Temple–Kato bounds from the top down for a linear rotor in an axial field

(a) A linear rotor has H = L² + V with V = 2 cos θ + (1/4) cos²θ, in units of its rotational constant. E₀ < E₁ < … are its levels among functions of θ alone. Starting from a crude lower bound on E₂, enclose E₁ and then E₀.
(b) As in (a), with V = 2 cos θ + cos²θ.

Bounds are rounded outwards (lower ones down, upper ones up), and energy variances are rounded up. Gaps and percentages come from the rounded numbers as printed.

(a) Here ∇²ψ = ψ″ + ψ′ cot θ, with weight sin θ. With c = cos θ ∈ [−1, 1], V = c²/4 + 2c.

Without V, level n is n(n + 1). Since
  V + 7/4 = c²/4 + 2c + 7/4 = (c + 1)(c/4 + 7/4) ≥ 0
min–max gives E₂ ≥ 6 − 7/4 = 17/4.

Write η for a state's mean energy and σ² for its variance. For χ = 1/2 + c − 5c²/8, (H − 2)χ = −5c⁴/32 − c³ − 3c²/8 + c + 1/4. Averaging over the normalized measure, ⟨cⁿ⁺²⟩/⟨cⁿ⟩ = (n + 1)/(n + 3) and odd moments vanish, so ⟨c²⟩ = 1/3, ⟨c⁴⟩ = 1/5, ⟨c⁶⟩ = 1/7 and ⟨c⁸⟩ = 1/9. Then
  ‖χ‖² = ⟨25c⁴/64 − 5c³/4 + 3c²/8 + c + 1/4⟩ = 5/64 + 1/8 + 1/4 = 29/64
  (χ, (H − 2)χ) = ⟨25c⁶/256 + 15c⁵/32 − 27c⁴/32 − 3c³/2 + 21c²/32 + 3c/4 + 1/8⟩ = 25/1792 − 27/160 + 7/32 + 1/8 = 1693/8960
  ‖(H − 2)χ‖² = ⟨25c⁸/1024 + 5c⁷/16 + 143c⁶/128 + 7c⁵/16 − 31c⁴/16 − 5c³/4 + 13c²/16 + c/2 + 1/16⟩ = 25/9216 + 143/896 − 31/80 + 13/48 + 1/16 = 34883/322560
so η₁ = 2 + (1693/8960)/(29/64) = 9813/4060 and σ₁² = (34883/322560)/(29/64) − (1693/4060)² < 0.0648. As (H − E₁)(H − 17/4) ≥ 0, E₁ ≥ 9813/4060 − 0.0648/(17/4 − 9813/4060) > 2.3816.

Now E₁ ≥ 7/3 serves in Temple's inequality for the lowest level. For ψ = 1 − 3c/5, Hψ = −3c³/20 − 19c²/20 + 4c/5. With the same moments,
  ‖ψ‖² = ⟨9c²/25 − 6c/5 + 1⟩ = 3/25 + 1 = 28/25
  (ψ, Hψ) = ⟨9c⁴/100 + 21c³/50 − 143c²/100 + 4c/5⟩ = 9/500 − 143/300 = −172/375
  ‖Hψ‖² = ⟨9c⁶/400 + 57c⁵/200 + 53c⁴/80 − 38c³/25 + 16c²/25⟩ = 9/2800 + 53/400 + 16/75 = 733/2100
so η = (−172/375)/(28/25) = −43/105 and σ² = (733/2100)/(28/25) − (43/105)² < 0.144. Thus E₀ ≥ −43/105 − 0.144/(7/3 + 43/105) = −3881/8400 > −0.4621.

Since E₀ ≤ −43/105, also (H + 43/105)(H − E₁) ≥ 0, and χ gives Kato's E₁ ≤ 9813/4060 + 0.0648/(9813/4060 + 43/105) < 2.4400.

So −0.4621 ≤ E₀ ≤ −0.4095, a gap of 4.0% of the zero-point energy (1.30). Numerically (uncertified) E₀ ≈ −0.45285. On the same scale the lower bound misses it by 0.71%, and the upper by 3.3%. The interval 2.3816 ≤ E₁ ≤ 2.4400, around the numerical 2.41022, is 2.0% of the numerical spacing.

(b) With c = cos θ ∈ [−1, 1], V = c² + 2c.

Without V, level n is n(n + 1). Since
  V + 1 = c² + 2c + 1 = (c + 1)² ≥ 0
min–max gives E₂ ≥ 6 − 1 = 5.

For χ = 7/16 + c − 9c²/16, (H − 3)χ = −9c⁴/16 − c³/8 + 3c²/4 − c/8 − 3/16. Averaging over the normalized measure, ⟨cⁿ⁺²⟩/⟨cⁿ⟩ = (n + 1)/(n + 3) and odd moments vanish, so ⟨c²⟩ = 1/3, ⟨c⁴⟩ = 1/5, ⟨c⁶⟩ = 1/7 and ⟨c⁸⟩ = 1/9. Then
  ‖χ‖² = ⟨81c⁴/256 − 9c³/8 + 65c²/128 + 7c/8 + 49/256⟩ = 81/1280 + 65/384 + 49/256 = 407/960
  (χ, (H − 3)χ) = ⟨81c⁶/256 − 63c⁵/128 − 203c⁴/256 + 49c³/64 + 79c²/256 − 31c/128 − 21/256⟩ = 81/1792 − 203/1280 + 79/768 − 21/256 = −311/3360
  ‖(H − 3)χ‖² = ⟨81c⁸/256 + 9c⁷/64 − 53c⁶/64 − 3c⁵/64 + 103c⁴/128 − 9c³/64 − 17c²/64 + 3c/64 + 9/256⟩ = 9/256 − 53/448 + 103/640 − 17/192 + 9/256 = 41/1680
so η₁ = 3 + (−311/3360)/(407/960) = 7925/2849 and σ₁² = (41/1680)/(407/960) − (622/2849)² < 0.0099. As (H − E₁)(H − 5) ≥ 0, E₁ ≥ 7925/2849 − 0.0099/(5 − 7925/2849) > 2.77721.

Now E₁ ≥ 8/3 serves in Temple's inequality for the lowest level. For ψ = 1 − 3c/4 + c²/12, Hψ = c⁴/12 − 7c³/12 + c/2 − 1/6. With the same moments,
  ‖ψ‖² = ⟨c⁴/144 − c³/8 + 35c²/48 − 3c/2 + 1⟩ = 1/720 + 35/144 + 1 = 56/45
  (ψ, Hψ) = ⟨c⁶/144 − c⁵/9 + 25c⁴/48 − 13c³/24 − 7c²/18 + 5c/8 − 1/6⟩ = 1/1008 + 5/48 − 7/54 − 1/6 = −289/1512
  ‖Hψ‖² = ⟨c⁸/144 − 7c⁷/72 + 49c⁶/144 + c⁵/12 − 11c⁴/18 + 7c³/36 + c²/4 − c/6 + 1/36⟩ = 1/1296 + 7/144 − 11/90 + 1/12 + 1/36 = 31/810
so η = (−289/1512)/(56/45) = −1445/9408 and σ² = (31/810)/(56/45) − (1445/9408)² < 0.00717. Thus E₀ ≥ −1445/9408 − 0.00717/(8/3 + 1445/9408) > −0.15614.

Since E₀ ≤ −1445/9408, also (H + 1445/9408)(H − E₁) ≥ 0, and χ gives Kato's E₁ ≤ 7925/2849 + 0.0099/(7925/2849 + 1445/9408) < 2.78506.

So −0.15614 ≤ E₀ ≤ −0.15359, a gap of 0.30% of the zero-point energy (0.846). Numerically (uncertified) E₀ ≈ −0.154305. On the same scale the lower bound misses it by 0.22%, and the upper by 0.085%. The interval 2.77721 ≤ E₁ ≤ 2.78506, around the numerical 2.780038, is 0.27% of the numerical spacing.